Moment hierarchy for the spin-1/2 Heisenberg model on the anisotropic honeycomb lattice, J = (1, 0.8)

Spins 1/2 sit on the infinite anisotropic honeycomb lattice. Its 2D cell has two sites (A1, A2), and A2(−1,0) is A2 shifted by (−1,0) cells. Each cell's three bonds form two symmetry classes:
class 1, J₁ = 1: A1–A2, A1–A2(−1,0) (making chains)
class 2, J₂ = 0.8: A1–A2(0,−1) (making dimers)
H = Σ J Sᵢ·Sⱼ counts each bond once, with ħ = 1. Bound the ground-state energy per site, e.

Bounds and proved ranges are rounded outwards (lower ends down, upper ends up), and a tiny safety margin can shift even round values. Gaps and percentages come from the printed numbers.

Let c₁, c₂ be the means of ⟨S·S⟩ over each class. Then e = c₁ + 0.4 c₂. Squares give a first bound. Their four-spin terms cancel by S×S = iS, and an unbonded pair is given its extreme S·S.
Let S be A1's spin, and L₁ the sum over A2, A2(−1,0) and L₂ the spin of A2(0,−1). For U = −2.31 S − 0.5 L₁ − 0.37 L₂ + iS×(L₁ + 0.75 L₂) and V = 1.16 + S·(L₁ + 0.75 L₂),
  0 ≤ U†·U + V² = 5.347675 + 7.25 S·L₁ + 5.7969 S·L₂ + L₁² + 1.495 L₁·L₂ + 0.558775 L₂².
On average S·L₁ = 2c₁, S·L₂ = c₂, L₁² ≤ 2, L₁·L₂ ≤ 0.5 and L₂² = 0.75, so 14.5 c₁ + 5.7969 c₂ ≥ −1362281/160000.
Multiplying by 2/29 gives e ≥ −0.5872 + R, with the remainder R = 0.00022 c₂ (rounded away from zero). Since c₂ ≥ −3/4, R ≥ −0.00017. So e ≥ −0.5874.

Any state bounds e from above. These repeat a unit along the given cell vectors, perhaps with commuting or disjoint gates on top, so that interval arithmetic can evaluate them on the infinite lattice.
optimized unit | repeated by | e ≤
two unentangled spins | (1,0) (0,1) | −0.35 + 10⁻⁶
two spins with 3 commuting gates exp(−iθSᶻSᶻ), one a bond, in local axes | (1,0) (0,1) | −0.4871
one 16-site cluster | (3,−1) (1,−3) | −0.4797
one 16-site cluster joined by four 4-site gates | (3,−1) (1,−3) | −0.5054

The matrix ⟨P†Q⟩ over any list of operators is positive semidefinite in every state. A ground state averaged over symmetries keeps its energy, so entries can be equated under translations and 4 point operations, and many vanish or coincide by spin symmetries and time reversal. Optimizing over the remaining entries, or moments, is a semidefinite program, whose dual certificate is verified in interval arithmetic. The list is centred on A1, with 1 included, and reach is the sum of an operator's sites' distances from the centre, in bonds. For example, with A1, A2, A2(0,−1) as sites 0 to 2, the matrix's real part, summed over components, includes
P \ Q | S₀ | S₁ | S₂ | iS₀×S₁ | iS₀×S₂
S₀ | 3/4 | c₁ | c₂ | −c₁ | −c₂
S₁ | c₁ | 3/4 | ⟨S₁·S₂⟩ | c₁ | 0
S₂ | c₂ | ⟨S₁·S₂⟩ | 3/4 | 0 | c₂
iS₀×S₁ | −c₁ | c₁ | 0 | 3/8 − (1/2)c₁ | (1/2)⟨S₁·S₂⟩
iS₀×S₂ | −c₂ | 0 | c₂ | (1/2)⟨S₁·S₂⟩ | 3/8 − (1/2)c₂

rung | operators added (how many) | moments | e ≥ | relative gap to −0.5054 | uncertified c₁, c₂ | seconds
1 | Sᵢ to reach 1 (4) | 4 | −1.0501 | 108% | −0.75, −0.75 | <0.1
2 | Sᵢ to reach 7 (85) | 124 | −1.0501 | 108% | −0.75, −0.75 | <0.1
3 | Sᵢ·Sⱼ on bonds to reach 7 (36) | 187 | −0.7356 | 46% | −0.54, −0.49 | <0.1
4 | Sᵢ×Sⱼ on bonds to reach 9 (57) | 391 | −0.5488 | 8.6% | −0.42, −0.32 | 0.3
5 | rank-2 SᵢSⱼ on bonds to reach 7 (36) | 391 | −0.5488 | 8.6% | −0.42, −0.32 | 0.3
6 | products of spins two steps apart to reach 4 (81) | 977 | −0.5428 | 7.4% | −0.41, −0.33 | 1
7 | three-spin products to reach 3 (36) | 1371 | −0.5312 | 5.1% | −0.40, −0.32 | 2
8 | Sᵢ to reach 8 (109); Sᵢ·Sⱼ on bonds to reach 15 (144); Sᵢ×Sⱼ on bonds to reach 15 (144); rank-2 SᵢSⱼ on bonds to reach 15 (144); products of spins two steps apart to reach 8 (270); three-spin products to reach 10 (216) | 6007 | −0.5274 | 4.4% | −0.40, −0.32 | 98
Rank 2 is the symmetric traceless part of the tensor product, and pairs two steps apart get all three products. Three-spin products live on connected triples, as Sᵢ(Sⱼ·Sₖ) and Sᵢ·(Sⱼ×Sₖ). The levels of a two-arm star require 2c₁ ≥ −1, but rungs 1, 2 and 3 have −1.50, −1.50 and −1.08. Rung 4 has −0.84.

Starting from rung 7's −0.5312, each group of operators is either dropped or extended by one shell, and the extensions' gains were used to choose rung 8:
operators | e ≥ if dropped | next reach (how many) | moments | e ≥ if extended
Sᵢ | −0.5373 | 8 (109) | 1529 | −0.5312
Sᵢ·Sⱼ on bonds | −0.5314 | 9 (57) | 1454 | −0.5311
Sᵢ×Sⱼ on bonds | −0.5381 | 11 (81) | 1569 | −0.5302
rank-2 SᵢSⱼ on bonds | −0.5312 | 9 (57) | 1454 | −0.5312
products of spins two steps apart | −0.5350 | 6 (162) | 1781 | −0.5299
three-spin products | −0.5428 | 5 (48) | 1529 | −0.5302
Dropping three-spin products costs most, 0.0116 or 45% of that rung's gap. Of the extensions that were run, that of products of spins two steps apart gains most, 0.0013 or 5.0% of that rung's gap. Adding Sᵢ·Sⱼ on bonds gained 0.3145 at first, but only 0.0002 of that is lost by dropping them now.

Rung 8 raises the −0.5874 worked out above to −0.5274, with a separate certificate that isn't printed. So −0.5274 ≤ e ≤ −0.5054, which is 0.1554 to 0.1774 below the unentangled state's −0.35. Quantum Monte Carlo on 968 sites at temperature 1/40 gives an uncertified −0.5112 ± 0.0001, 74% of the way from the lower bound to the upper. Minimizing and maximizing a mean under rung 7 and e ≤ −0.5054 bounds it too.
symmetry-averaged mean | rung 8, uncertified | best trial state | proved range
c₁ | −0.401 | −0.387 | −0.448 to −0.309
c₂ | −0.317 | −0.297 | −0.489 to −0.145
S·S on A1–A1(1,0) (2 steps) | 0.188 | not run | 0.085 to 0.237
S·S on A1–A1(0,1) (2 steps) | 0.174 | not run | 0.067 to 0.228
S·S on A1–A2(1,−1) (3 steps) | −0.167 | not run | −0.286 to −0.016
S·S on A1–A2(−1,1) (3 steps) | −0.167 | not run | −0.323 to 0.050
S·S on A1–A1(1,1) (4 steps) | 0.146 | not run | not run

At other values of the spin S, rung 7 and a state with commuting gates, its repeating unit and angles chosen afresh for each row, give these bounds, beside the rung's uncertified means, all divided by S²:
S | e/S² ≥ | e/S² ≤ | relative gap | c₁ | c₂ | S·S on A1–A1(1,0)
1 | −1.7418 | −1.6550 | 5.2% | −1.28 | −1.15 | 0.84
3/2 | −1.6194 | −1.5658 | 3.4% | −1.18 | −1.10 | 0.89
2 | −1.5611 | −1.5227 | 2.5% | −1.13 | −1.08 | 0.92
5/2 | −1.5273 | −1.4974 | 2.0% | −1.10 | −1.06 | 0.93
3 | −1.5051 | −1.4807 | 1.6% | −1.08 | −1.05 | 0.94